# Selected configuration interaction with a rigorous bound on everything left out: 4 electrons in 5 orbitals of methylborane

Methylborane (CH₅B, SMILES CB). Bond lengths in Å: C–B 1.57; C–H5 1.09. We keep 4 electrons in 5 localized RHF/6-31G orbitals, and freeze the other 12. Filled in the mean field: 1 = σ(C–B), 2 = σ(C–H5). Empty: 3 = p(B), 4 = σ*(C–B), 5 = σ*(C–H5). The exchange integrals (pq|pq) listed below are rounded up, to keep the repulsion positive.

H = Σ h_pq E_pq + ½ Σ (pq|rs) (E_pq E_rs − δ_qr E_ps), where E_pq = a†_p↑ a_q↑ + a†_p↓ a_q↓. It is defined by these rounded integrals, in millihartree, with h_pq = h_qp and (pq|rs) = (qp|rs) = (rs|pq). Any others are zero.
h11 = −2098, h22 = −2115, h33 = −1135, h44 = −1150, h55 = −1264, h12 = −147, h13 = −5, h14 = −226, h15 = −50, h23 = 35, h24 = −48, h25 = −169, h34 = 18, h35 = −16, h45 = −39
(11|11) = 655, (11|22) = 410, (11|33) = 408, (11|44) = 574, (11|55) = 420, (22|22) = 672, (22|33) = 253, (22|44) = 390, (22|55) = 630, (33|33) = 481, (33|44) = 416, (33|55) = 252, (44|44) = 549, (44|55) = 401, (55|55) = 638
(12|12) = 21, (13|13) = 25, (14|14) = 129, (15|15) = 22, (23|23) = 5, (24|24) = 17, (25|25) = 157, (34|34) = 33, (35|35) = 3, (45|45) = 19
(11|12) = 16, (11|13) = −1, (11|14) = 46, (11|15) = 5, (11|24) = 23, (11|25) = 98, (11|35) = −6, (11|45) = 1, (22|12) = 24, (22|13) = 2, (22|14) = 97, (22|15) = 25, (22|23) = −31, (22|24) = 9, (22|25) = −8, (22|34) = −5, (22|35) = −2, (22|45) = 4, (33|12) = 3, (33|14) = −72, (33|23) = 14, (33|24) = 15, (33|25) = 35, (33|34) = 1, (33|35) = −2, (33|45) = 1, (44|12) = 10, (44|13) = −1, (44|14) = 30, (44|15) = 2, (44|24) = 17, (44|25) = 94, (44|35) = −7, (44|45) = −4, (55|12) = 16, (55|13) = 1, (55|14) = 106, (55|15) = 18, (55|23) = −28, (55|24) = 5, (55|25) = −14, (55|34) = −3, (55|35) = −2, (55|45) = −2
(12|13) = 5, (12|14) = 8, (12|15) = 18, (12|23) = −2, (12|24) = 15, (12|25) = 6, (12|34) = −6, (12|35) = −1, (12|45) = 15, (13|14) = −1, (13|15) = 3, (13|23) = −2, (13|24) = −2, (13|25) = −3, (13|34) = −26, (13|35) = −1, (14|15) = 2, (14|23) = −13, (14|24) = −2, (14|25) = 43, (14|35) = −5, (14|45) = −4, (15|23) = −2, (15|24) = 14, (15|25) = −4, (15|34) = −5, (15|45) = 18, (23|25) = 1, (23|34) = 3, (23|35) = 1, (24|25) = 3, (24|45) = 15, (25|34) = 2, (25|35) = −12, (25|45) = −5, (34|35) = 1, (34|45) = −2

Proved bounds are rounded outwards, and the gaps between them come from the printed numbers. Means, estimates and other approximate numbers below are rounded one at a time, so a list of them can miss its exact total in the last digit, and one that shows as zero may just be small.

Let E be the lowest energy of 4 electrons with total spin 0. Diagonalizing H among a few configurations gives an upper bound, and second-order perturbation theory estimates what the others add. The aim is to turn that estimate into a lower bound, without using any matrix element between two of the others. Write n1 = E_11, T12 = E_12 + E_21 and so on.

## A cheap bound that depends only on the occupations

Let δn = n − (2, 2, 0, 0, 0), and let X_pq be δn_p for p = q and T_pq for p < q. Let W = ½ Σ (pq|rs) X_pq X_rs, summed over p ≤ q and r ≤ s. Then H − W is a one-electron operator, which is h plus the mean field's Hartree potential, less its Hartree energy and the self-interaction ½ Σ (pr|rq) E_pq:
H − W = −5856 − 394 δn1 − 387 δn2 − 86.5 δn3 + 404.5 δn4 + 416.5 δn5 − 83 T12 − 1.5 T13 + 18.5 T14 − 2 T15 − 15 T23 + 5 T25 + 8 T34 − 31 T35 − 29 T45
Completing the square on each T in W leaves a screened repulsion between the δn alone. Rounded, with its diagonal lowered until an exact Cholesky factorization shows that W − W′ is a sum of squares, it is
W′ = 247.5 δn1² + 218 δn2² + 176 δn3² + 201.5 δn4² + 211 δn5² + 378 δn1 δn2 + 329 δn1 δn3 + 427 δn1 δn4 + 375 δn1 δn5 + 328 δn2 δn3 + 361 δn2 δn4 + 413 δn2 δn5 + 329 δn3 δn4 + 317 δn3 δn5 + 359 δn4 δn5
Squaring a_p ± a_q and its adjoint shows that ±T_pq is at most n_p + n_q, at most 4 − n_p − n_q, and so at most 2. Bound each T in H − W by the first of these if the mean field puts fewer than two electrons in p and q, by the second if it puts more, and otherwise by 2. Then H ≥ M, where
M = −5940 − 311 δn1 − 304 δn2 − 125.5 δn3 + 367.5 δn4 + 356.5 δn5 + W′

From here on, write the occupations in a row, and measure energies from that of the mean-field determinant 22000, which is −5501. M is −439 there, so it is a poor bound by itself. But it is positive for most occupations, and only three of the 45 ways to occupy the orbitals with this spin have M ≤ 0:
22000: −439, 21100: −194.5, 12100: −159

## Completing the square on the coupling

Let P project on some chosen occupations, with all their spin couplings, and Q on the rest. Take an energy L below the M of all the rest, and let D = Q (M − L) Q and C = Q H P. Then
H − L = (D + C)† D⁻¹ (D + C) + Q (H − M) Q + [P (H − L) P − C† D⁻¹ C].
The first two terms are nonnegative, so E ≥ L whenever the small matrix in brackets is. That matrix is second-order perturbation theory, with M in its denominators in place of the true energies. In each round below, the matrix in brackets was checked to be positive in exact arithmetic, and the upper bound, which is the lowest eigenvalue of PHP rounded up, was checked too. We stop if the two bounds differ by less than 1 millihartree plus 12% of the upper bound's size. Start with P as the occupations just listed.

## Round 1

P has three states. The upper bound is 0.0, and the highest L that works is −50.2. The lowest eigenvector x of the matrix in brackets has its main weights of about 1.00 on 22000.
For the main occupations outside P, the table shows the length v of the part of Hx that has them, the mean energy H̄ of that part, and how much it lowers the energy of x in perturbation theory and in the bound. The table has up to ten of them, those for which its last column is largest.

| occupations | v | H̄ | M | v²/(H̄ − L) | v²/(M − L) |
| --- | --- | --- | --- | --- | --- |
| 20200 | 6.1 | 1753 | 182 | 0.0 | 0.2 |
| 20020 | 17.0 | 2247 | 1138 | 0.1 | 0.2 |
| 20002 | 156.7 | 1706 | 946 | 14.0 | 24.6 |
| 11200 | 2.8 | 1222 | 158.5 | 0.0 | 0.0 |
| 11110 | 28.1 | 1539 | 523 | 0.5 | 1.4 |
| 11101 | 5.5 | 1251 | 509.5 | 0.0 | 0.1 |
| 11011 | 75.9 | 1896 | 939 | 3.0 | 5.8 |
| 02200 | 24.9 | 1156 | 310 | 0.5 | 1.7 |
| 02020 | 129.0 | 1718 | 1006 | 9.4 | 15.8 |
| 02002 | 22.0 | 2259 | 1230 | 0.2 | 0.4 |

Summed over everything outside P, with unrounded values, the energy of x is lowered by about 27.8 in perturbation theory and by 50.3 in the bound.
In the table, the difference is largest for 20002, 11011 and 02020, so move those into P.

## Round 2

P has seven states. The upper bound is −26.1, and the highest L that works is −30.2. The lowest eigenvector x of the matrix in brackets has its main weights of about 0.98 on 22000.

Summed over everything outside P, with unrounded values, the energy of x is lowered by about 1.7 in perturbation theory and by 4.3 in the bound.
The two bounds are now close, so stop here.

## Result

So −5531.2 ≤ E ≤ −5527.1 is proved for this Hamiltonian. The window is 4.1 millihartree wide, against the 26.1 by which the upper bound lies below the mean-field determinant. Diagonalizing in floating point gives E ≈ −5528.8, which isn't part of the proof.

# The same method for 4 electrons in 6 orbitals of Cr(NO)(CO)⁺

Cr(NO)(CO)⁺, bent to 120°. It lies in the xy plane. Bond lengths in Å: C–O5 1.15. We keep 4 electrons in 6 localized ROHF/def2-SVP orbitals of the triplet, and freeze the other 48. Filled in the mean field: 1 = πz(C–O5). Half filled: 2 = dxz(Cr), 3 = d(Cr). Empty: 4 = πz*(C–O5), 5 = sd(Cr), 6 = outer hybrid(Cr). Outer orbitals lie beyond the valence shells. The exchange integrals (pq|pq) listed below are rounded up, to keep the repulsion positive.

H = Σ h_pq E_pq + ½ Σ (pq|rs) (E_pq E_rs − δ_qr E_ps), where E_pq = a†_p↑ a_q↑ + a†_p↓ a_q↓. It is defined by these rounded integrals, in millihartree, with h_pq = h_qp and (pq|rs) = (qp|rs) = (rs|pq). Any others are zero.
h11 = −1896, h22 = −1841, h33 = −1819, h44 = −1481, h55 = −1522, h66 = −810, h12 = 7, h14 = 32, h24 = −4, h35 = −4, h36 = 165, h56 = 55
(11|11) = 638, (11|22) = 197, (11|33) = 200, (11|44) = 526, (11|55) = 189, (11|66) = 194, (22|22) = 773, (22|33) = 706, (22|44) = 265, (22|55) = 630, (22|66) = 428, (33|33) = 728, (33|44) = 265, (33|55) = 607, (33|66) = 436, (44|44) = 559, (44|55) = 249, (44|66) = 241, (55|55) = 603, (55|66) = 391, (66|66) = 358
(12|12) = 3, (14|14) = 145, (16|16) = 1, (23|23) = 22, (24|24) = 12, (25|25) = 22, (26|26) = 6, (34|34) = 2, (35|35) = 27, (36|36) = 79, (45|45) = 2, (46|46) = 3, (56|56) = 16
(11|12) = 22, (11|14) = −109, (11|24) = −32, (11|35) = −5, (11|36) = −8, (11|56) = −15, (22|12) = −15, (22|14) = 38, (22|24) = 61, (22|35) = 6, (22|36) = −156, (22|56) = −11, (33|12) = −14, (33|14) = 38, (33|24) = 54, (33|35) = −8, (33|36) = −160, (33|56) = −3, (44|12) = 6, (44|14) = 18, (44|24) = −27, (44|35) = −5, (44|36) = −18, (44|56) = −20, (55|12) = −13, (55|14) = 36, (55|24) = 45, (55|35) = −10, (55|36) = −120, (55|56) = −10, (66|12) = −8, (66|14) = 32, (66|24) = 23, (66|36) = −41, (66|56) = 2
(12|14) = −16, (12|24) = −2, (12|36) = 3, (14|24) = 4, (14|35) = −1, (14|36) = −3, (14|56) = −4, (16|46) = 1, (23|25) = −7, (23|26) = −6, (23|34) = 2, (23|45) = −1, (23|46) = −1, (24|35) = 2, (24|36) = −18, (24|56) = 1, (25|26) = 2, (25|34) = −1, (25|45) = 3, (26|34) = −1, (34|46) = −1, (35|36) = 4, (35|56) = −5, (36|56) = 5, (45|46) = −1

Let E be the lowest energy of 4 electrons with total spin 1.

## A cheap bound that depends only on the occupations

Let δn = n − (2, 1, 1, 0, 0, 0), and let X_pq be δn_p for p = q and T_pq for p < q. Let W = ½ Σ (pq|rs) X_pq X_rs, summed over p ≤ q and r ≤ s. Then H − W is a one-electron operator, which is h plus the mean field's Hartree potential, less its Hartree energy and the self-interaction ½ Σ (pr|rq) E_pq:
H − W = −5560.5 − 616.5 δn1 − 387 δn2 − 414 δn3 − 260.5 δn4 − 242 δn5 + 210.5 δn6 + 16.5 T12 − 64 T14 + 35.5 T24 − 6 T35 − 60.5 T36 + 12.5 T56
Completing the square on each T in W leaves a screened repulsion between the δn alone. Rounded, with its diagonal lowered until an exact Cholesky factorization shows that W − W′ is a sum of squares, it is
W′ = 192 δn1² + 184 δn2² + 176.5 δn3² + 199 δn4² + 178.5 δn5² + 152.5 δn6² + 317 δn1 δn2 + 292 δn1 δn3 + 377 δn1 δn4 + 286 δn1 δn5 + 275 δn1 δn6 + 326 δn2 δn3 + 332 δn2 δn4 + 322 δn2 δn5 + 296 δn2 δn6 + 306 δn3 δn4 + 312 δn3 δn5 + 314 δn3 δn6 + 298 δn4 δn5 + 288 δn4 δn6 + 289 δn5 δn6
Squaring a_p ± a_q and its adjoint shows that ±T_pq is at most n_p + n_q, at most 4 − n_p − n_q, and so at most 2. Bound each T in H − W by the first of these if the mean field puts fewer than two electrons in p and q, by the second if it puts more, and otherwise by 2. Then H ≥ M, where
M = −5807 − 600 δn1 − 406 δn2 − 480.5 δn3 − 296 δn4 − 260.5 δn5 + 137.5 δn6 + W′

From here on, write the occupations in a row, and measure energies from that of the mean-field determinant 211000, which is −5339. M is −468 there, so it is a poor bound by itself. But it is positive for most occupations, and only 13 of the 75 ways to occupy the orbitals with this spin have M ≤ 0:
211000: −468, 210100: −214, 210010: −205, 201100: −307, 201010: −282, 200110: −48, 121000: −215, 120100: −40, 112000: −272, 111100: −150, 111010: −44, 102100: −191, 102010: −69

## Completing the square on the coupling

In each round below, the matrix in brackets was checked to be positive in exact arithmetic, and the upper bound, which is the lowest eigenvalue of PHP rounded up, was checked too. Start with P as the occupations just listed.

## Round 1

P has 17 states. The upper bound is 0.0, and the highest L that works is −91.2. The lowest eigenvector x of the matrix in brackets has its main weights of about 0.97 on 211000 and 0.03 on 111100.

| occupations | v | H̄ | M | v²/(H̄ − L) | v²/(M − L) |
| --- | --- | --- | --- | --- | --- |
| 210001 | 1.9 | 734 | 165 | 0.0 | 0.0 |
| 200101 | 15.8 | 1426 | 338 | 0.2 | 0.6 |
| 120001 | 4.6 | 1158 | 405 | 0.0 | 0.0 |
| 110110 | 1.6 | 766 | 111 | 0.0 | 0.0 |
| 110101 | 5.7 | 1288 | 482 | 0.0 | 0.1 |
| 101200 | 5.8 | 856 | 17 | 0.0 | 0.3 |
| 100201 | 2.1 | 1809 | 661 | 0.0 | 0.0 |
| 021100 | 21.0 | 1301 | 125 | 0.3 | 2.0 |
| 011200 | 172.9 | 1006 | 196 | 27.2 | 104.1 |
| 011002 | 1.2 | 2744 | 1285 | 0.0 | 0.0 |

Summed over everything outside P, with unrounded values, the energy of x is lowered by about 27.8 in perturbation theory and by 107.2 in the bound.
In the table, the difference is largest for 011200, so move that into P.

## Round 2

P has 18 states. The upper bound is −21.6, and the highest L that works is −30.3. The lowest eigenvector x of the matrix in brackets has its main weights of about 0.96 on 211000 and 0.03 on 011200.

| occupations | v | H̄ | M | v²/(H̄ − L) | v²/(M − L) |
| --- | --- | --- | --- | --- | --- |
| 210001 | 1.2 | 734 | 165 | 0.0 | 0.0 |
| 200101 | 18.1 | 1426 | 338 | 0.2 | 0.9 |
| 120001 | 10.8 | 1158 | 405 | 0.1 | 0.3 |
| 110110 | 1.3 | 754 | 111 | 0.0 | 0.0 |
| 110101 | 3.5 | 1259 | 482 | 0.0 | 0.0 |
| 101200 | 4.4 | 856 | 17 | 0.0 | 0.4 |
| 101020 | 1.1 | 948 | 208 | 0.0 | 0.0 |
| 021100 | 38.8 | 1301 | 125 | 1.1 | 9.7 |
| 020101 | 3.3 | 1745 | 744 | 0.0 | 0.0 |
| 010201 | 3.1 | 1704 | 827 | 0.0 | 0.0 |

Summed over everything outside P, with unrounded values, the energy of x is lowered by about 1.5 in perturbation theory and by 11.3 in the bound.
In the table, the difference is largest for 021100, so move that into P.

## Round 3

P has 19 states. The upper bound is −22.2, and the highest L that works is −23.8. The lowest eigenvector x of the matrix in brackets has its main weights of about 0.97 on 211000 and 0.02 on 011200.

Summed over everything outside P, with unrounded values, the energy of x is lowered by about 0.3 in perturbation theory and by 1.7 in the bound.
The two bounds are now close, so stop here.

## Result

So −5362.8 ≤ E ≤ −5361.2 is proved for this Hamiltonian. The window is 1.6 millihartree wide, against the 22.2 by which the upper bound lies below the mean-field determinant. Diagonalizing in floating point gives E ≈ −5361.5, which isn't part of the proof.

# The same method for 6 electrons in 5 orbitals of aniline with its H8–N–C2–C3 dihedral at 120°

Aniline (C₆H₇N, SMILES Nc1ccccc1, with its heavy atoms numbered from the left), turned about its N–C2 bond so that the dihedral H8–N–C2–C3 is 120° (from 22°). Bond lengths in Å: N–C2 1.38; N–H9 1.01. We keep 6 electrons in 5 localized RHF/6-31G orbitals, and freeze the other 44. Filled in the mean field: 1 = σ(N–C2), 2 = σ(N–H9), 3 = sp(N). Empty: 4 = σ*(N–H9), 5 = σ*(N–C2). The exchange integrals (pq|pq) listed below are rounded up, to keep the repulsion positive.

H = Σ h_pq E_pq + ½ Σ (pq|rs) (E_pq E_rs − δ_qr E_ps), where E_pq = a†_p↑ a_q↑ + a†_p↓ a_q↓. It is defined by these rounded integrals, in millihartree, with h_pq = h_qp and (pq|rs) = (qp|rs) = (rs|pq). Any others are zero.
h11 = −3646, h22 = −3544, h33 = −3163, h44 = −2433, h55 = −2424, h12 = −222, h13 = −67, h14 = −14, h15 = −490, h23 = −68, h24 = −517, h25 = −41, h34 = −2, h35 = −14, h45 = 14
(11|11) = 771, (11|22) = 477, (11|33) = 542, (11|44) = 452, (11|55) = 704, (22|22) = 762, (22|33) = 537, (22|44) = 682, (22|55) = 465, (33|33) = 658, (33|44) = 499, (33|55) = 519, (44|44) = 672, (44|55) = 442, (55|55) = 700
(12|12) = 23, (13|13) = 48, (14|14) = 22, (15|15) = 172, (23|23) = 45, (24|24) = 172, (25|25) = 23, (34|34) = 26, (35|35) = 28, (45|45) = 21
(11|12) = 21, (11|13) = 3, (11|14) = −9, (11|15) = 45, (11|23) = −11, (11|24) = 121, (11|25) = 34, (11|34) = −19, (11|35) = 19, (11|45) = −6, (22|12) = 28, (22|13) = −11, (22|14) = 29, (22|15) = 118, (22|23) = 5, (22|24) = 51, (22|25) = −1, (22|34) = 17, (22|35) = −17, (22|45) = −1, (33|12) = 14, (33|13) = 31, (33|14) = −8, (33|15) = 127, (33|23) = 30, (33|24) = 133, (33|25) = −2, (33|34) = 7, (33|35) = 12, (33|45) = −22, (44|12) = 16, (44|13) = −4, (44|14) = 22, (44|15) = 114, (44|23) = 1, (44|24) = 10, (44|25) = −4, (44|34) = 14, (44|35) = −11, (44|45) = −5, (55|12) = 13, (55|13) = 1, (55|14) = −10, (55|15) = 15, (55|23) = −5, (55|24) = 121, (55|25) = 27, (55|34) = −13, (55|35) = 16, (55|45) = −10
(12|13) = −5, (12|14) = 18, (12|15) = 15, (12|23) = −5, (12|24) = 14, (12|25) = 18, (12|34) = −1, (12|35) = −2, (12|45) = 16, (13|14) = −8, (13|15) = 10, (13|23) = 19, (13|24) = 2, (13|25) = −3, (13|34) = 6, (13|35) = 26, (13|45) = −5, (14|15) = 2, (14|23) = −2, (14|24) = −8, (14|25) = 14, (14|34) = 3, (14|35) = −5, (14|45) = 18, (15|23) = 1, (15|24) = 56, (15|25) = −7, (15|34) = −3, (15|35) = −5, (15|45) = −10, (23|24) = 9, (23|25) = −8, (23|34) = 26, (23|35) = 7, (23|45) = −4, (24|25) = 5, (24|34) = −6, (24|35) = −2, (24|45) = −11, (25|34) = −4, (25|35) = 2, (25|45) = 18, (34|35) = 1, (35|45) = −2

Let E be the lowest energy of 6 electrons with total spin 0.

## A cheap bound that depends only on the occupations

Let δn = n − (2, 2, 2, 0, 0), and let X_pq be δn_p for p = q and T_pq for p < q. Let W = ½ Σ (pq|rs) X_pq X_rs, summed over p ≤ q and r ≤ s. Then H − W is a one-electron operator, which is h plus the mean field's Hartree potential, less its Hartree energy and the self-interaction ½ Σ (pr|rq) E_pq:
H − W = −12966 − 584 δn1 − 504.5 δn2 − 91.5 δn3 + 376.5 δn4 + 480 δn5 − 122.5 T12 − 34.5 T13 − 1.5 T14 + 29 T15 − 33 T23 + 31.5 T24 + 2.5 T25 − 2 T34 − T35 − 40.5 T45
Completing the square on each T in W leaves a screened repulsion between the δn alone. Rounded, with its diagonal lowered until an exact Cholesky factorization shows that W − W′ is a sum of squares, it is
W′ = 268.5 δn1² + 289.5 δn2² + 231.5 δn3² + 252.5 δn4² + 244 δn5² + 447 δn1 δn2 + 405 δn1 δn3 + 426 δn1 δn4 + 489 δn1 δn5 + 425 δn2 δn3 + 519 δn2 δn4 + 437 δn2 δn5 + 406 δn3 δn4 + 395 δn3 δn5 + 420 δn4 δn5
Squaring a_p ± a_q and its adjoint shows that ±T_pq is at most n_p + n_q, at most 4 − n_p − n_q, and so at most 2. Bound each T in H − W by the first of these if the mean field puts fewer than two electrons in p and q, by the second if it puts more, and otherwise by 2. Then H ≥ M, where
M = −13101 − 427 δn1 − 349 δn2 − 24 δn3 + 336 δn4 + 439.5 δn5 + W′

From here on, write the occupations in a row, and measure energies from that of the mean-field determinant 22200, which is −12523. M is −578 there, so it is a poor bound by itself. But it is positive for most occupations, and only three of the 45 ways to occupy the orbitals with this spin have M ≤ 0:
22200: −578, 22110: −140, 22101: −34

## Completing the square on the coupling

In each round below, the matrix in brackets was checked to be positive in exact arithmetic, and the upper bound, which is the lowest eigenvalue of PHP rounded up, was checked too. Start with P as the occupations just listed.

## Round 1

P has three states. The upper bound is 0.0, and the highest L that works is −66.7. The lowest eigenvector x of the matrix in brackets has its main weights of about 1.00 on 22200.

| occupations | v | H̄ | M | v²/(H̄ − L) | v²/(M − L) |
| --- | --- | --- | --- | --- | --- |
| 22020 | 26.0 | 1492 | 454 | 0.4 | 1.3 |
| 22002 | 28.0 | 1676 | 671 | 0.4 | 1.1 |
| 21120 | 8.4 | 1578 | 573 | 0.0 | 0.1 |
| 20220 | 172.0 | 1920 | 884 | 14.9 | 31.1 |
| 20202 | 23.0 | 2750 | 1385 | 0.2 | 0.4 |
| 12111 | 8.7 | 1617 | 754 | 0.0 | 0.1 |
| 11220 | 11.3 | 2054 | 995 | 0.1 | 0.1 |
| 11211 | 101.0 | 2342 | 1024 | 4.2 | 9.4 |
| 02220 | 22.0 | 2721 | 1328 | 0.2 | 0.3 |
| 02202 | 172.0 | 2273 | 1249 | 12.6 | 22.5 |

Summed over everything outside P, with unrounded values, the energy of x is lowered by about 33.3 in perturbation theory and by 66.7 in the bound.
In the table, the difference is largest for 20220, 11211 and 02202, so move those into P.

## Round 2

P has seven states. The upper bound is −31.2, and the highest L that works is −36.3. The lowest eigenvector x of the matrix in brackets has its main weights of about 0.98 on 22200.

| occupations | v | H̄ | M | v²/(H̄ − L) | v²/(M − L) |
| --- | --- | --- | --- | --- | --- |
| 22020 | 21.8 | 1492 | 454 | 0.3 | 1.0 |
| 22002 | 24.2 | 1676 | 671 | 0.3 | 0.8 |
| 21120 | 15.8 | 1578 | 573 | 0.2 | 0.4 |
| 20202 | 20.3 | 2750 | 1385 | 0.1 | 0.3 |
| 12111 | 10.0 | 1629 | 754 | 0.1 | 0.1 |
| 12102 | 12.7 | 1850 | 865 | 0.1 | 0.2 |
| 11220 | 28.6 | 2054 | 995 | 0.4 | 0.8 |
| 11202 | 23.9 | 2245 | 1206 | 0.3 | 0.5 |
| 02220 | 19.3 | 2721 | 1328 | 0.1 | 0.3 |
| 00222 | 32.2 | 4203 | 2727 | 0.2 | 0.4 |

Summed over everything outside P, with unrounded values, the energy of x is lowered by about 2.3 in perturbation theory and by 5.1 in the bound.
In the table, the difference is largest for 22020, 22002, 21120, 20202, 11220, 11202 and 02220, so move those into P.

## Round 3

P has 14 states. The upper bound is −33.0, and the highest L that works is −34.1. The lowest eigenvector x of the matrix in brackets has its main weights of about 0.98 on 22200.

Summed over everything outside P, with unrounded values, the energy of x is lowered by about 0.6 in perturbation theory and by 1.1 in the bound.
The two bounds are now close, so stop here.

## Result

So −12557.1 ≤ E ≤ −12556.0 is proved for this Hamiltonian. The window is 1.1 millihartree wide, against the 33 by which the upper bound lies below the mean-field determinant. Diagonalizing in floating point gives E ≈ −12556.6, which isn't part of the proof.